A particle in a wavy disc with the harmonics 3, 4 and 6

A hard wall follows (0.8ρ cos t, ρ sin t), with ρ = 1 + 0.15 cos 3t + 0.05 cos 4t + 0.02 cos 6t. Bound the lowest eigenvalue λ of the continuum −∇² inside.

Bounds, including those on the sums u and v, are rounded outwards (lower ones down, upper ones up). Percentages come from the printed bounds.

The area is 0.81016π, so Faber–Krahn gives λ ≥ 7.138. In polar coordinates, these two sums solve −∇²ψ = k²ψ exactly, for k = 2.73 and 2.9:

u = J₀(2.73r) + 0.08 J₁(2.73r) cos θ − 0.25 J₂(2.73r) cos 2θ + 0.86 J₃(2.73r) cos 3θ + 0.91 J₄(2.73r) cos 4θ − 0.23 J₅(2.73r) cos 5θ − 2 J₆(2.73r) cos 6θ
v = J₀(2.9r) + 0.04 J₁(2.9r) cos θ − 0.24 J₂(2.9r) cos 2θ + 0.76 J₃(2.9r) cos 3θ + 0.68 J₄(2.9r) cos 4θ + 0.28 J₅(2.9r) cos 5θ − 0.8 J₆(2.9r) cos 6θ

Along the part of the wall that symmetry doesn't repeat, with each term rounded to four decimals and left out if that gives zero:

t | r, θ | u on the wall | v on the wall
0° | 0.976, 0.0° | −0.1266 + 0.0362 − 0.1165 + 0.2128 + 0.0828 − 0.0059 − 0.0120 = 0.0708 | −0.1973 + 0.0160 − 0.1151 + 0.2115 + 0.0750 + 0.0094 − 0.0067 = −0.0072
15° | 0.922, 18.5° | −0.0565 + 0.0374 − 0.0895 + 0.1068 + 0.0188 + 0.0002 + 0.0032 = 0.0204 | −0.1304 + 0.0171 − 0.0895 + 0.1070 + 0.0172 − 0.0003 + 0.0018 = −0.0771
30° | 0.816, 35.8° | 0.0951 + 0.0358 − 0.0315 − 0.0431 − 0.0363 + 0.0027 + 0.0036 = 0.0263 | 0.0202 + 0.0171 − 0.0322 − 0.0438 − 0.0334 − 0.0043 + 0.0020 = −0.0744
45° | 0.764, 51.3° | 0.1744 + 0.0285 + 0.0204 − 0.1105 − 0.0325 + 0.0005 − 0.0019 = 0.0789 | 0.1014 + 0.0138 + 0.0210 − 0.1128 − 0.0300 − 0.0007 − 0.0011 = −0.0084
60° | 0.806, 65.2° | 0.1100 + 0.0186 + 0.0641 − 0.1345 − 0.0069 − 0.0021 − 0.0035 = 0.0457 | 0.0354 + 0.0089 + 0.0654 − 0.1367 − 0.0064 + 0.0033 − 0.0020 = −0.0321
75° | 0.908, 77.9° | −0.0375 + 0.0084 + 0.1010 − 0.1082 + 0.0433 − 0.0038 + 0.0024 = 0.0056 | −0.1120 + 0.0039 + 0.1013 − 0.1086 + 0.0395 + 0.0060 + 0.0013 = −0.0686
90° | 1.030, 90.0° | −0.1899 + 0.1196 + 0.0984 + 0.0161 = 0.0442 | −0.2556 + 0.1166 + 0.0886 + 0.0089 = −0.0415
105° | 1.117, 102.1° | −0.2766 − 0.0054 + 0.1109 + 0.1618 + 0.0839 + 0.0092 + 0.0074 = 0.0912 | −0.3304 − 0.0021 + 0.1054 + 0.1572 + 0.0747 − 0.0144 + 0.0041 = −0.0055
120° | 1.092, 114.8° | −0.2538 − 0.0116 + 0.0787 + 0.2533 − 0.0188 + 0.0080 − 0.0189 = 0.0369 | −0.3115 − 0.0046 + 0.0754 + 0.2472 − 0.0168 − 0.0125 − 0.0104 = −0.0332
135° | 0.956, 128.7° | −0.1018 − 0.0234 + 0.0253 + 0.1835 − 0.0700 − 0.0013 − 0.0066 = 0.0057 | −0.1740 − 0.0105 + 0.0251 + 0.1829 − 0.0636 + 0.0020 − 0.0037 = −0.0418
150° | 0.816, 144.2° | 0.0951 − 0.0358 − 0.0315 + 0.0431 − 0.0363 − 0.0027 + 0.0036 = 0.0355 | 0.0202 − 0.0171 − 0.0322 + 0.0438 − 0.0334 + 0.0043 + 0.0020 = −0.0124
165° | 0.749, 161.5° | 0.1983 − 0.0435 − 0.0724 − 0.0662 + 0.0092 − 0.0001 + 0.0010 = 0.0263 | 0.1261 − 0.0212 − 0.0746 − 0.0677 + 0.0085 + 0.0001 + 0.0006 = −0.0282
180° | 0.736, 180.0° | 0.2185 − 0.0461 − 0.0887 − 0.1122 + 0.0315 + 0.0017 − 0.0025 = 0.0022 | 0.1471 − 0.0226 − 0.0916 − 0.1148 + 0.0291 − 0.0027 − 0.0014 = −0.0569

A fine grid with a bound on the second derivative proves u ≥ 0.0021 and v ≤ −0.0052 on the whole wall. As v(0) = 1, a nodal domain of v lies inside, so λ ≤ 2.9² = 8.41. If u were negative somewhere inside, that nodal domain would have the level 2.73², and so by Faber–Krahn an area of at least 0.7759π. For r ≤ 0.2, |Jₘ(x)| ≤ (x/2)ᵐ/m! gives u ≥ J₀(0.546) − 0.035 > 0. The remaining area 0.77016π is too small. So u is positive, and by Barta λ ≥ 2.73² = 7.4529. Linear programs for the coefficients, which must leave a margin for the gaps in the grid, give:

highest order | lower | upper | gap/upper | time
0 | 4.5 | 10.7 | 58% | 0.2 s
1 | 4.8 | 10.2 | 53% | 0.4 s
2 | 5.60 | 9.95 | 44% | 0.4 s
4 | 7.50 | 8.32 | 9.9% | 0.5 s
7 | 7.72 | 8.08 | 4.5% | 0.8 s
11 | 7.81 | 7.98 | 2.1% | 1.1 s
17 | 7.867 | 7.924 | 0.72% | 1.4 s

The best lower bound, 7.867, beats Faber–Krahn by 10%.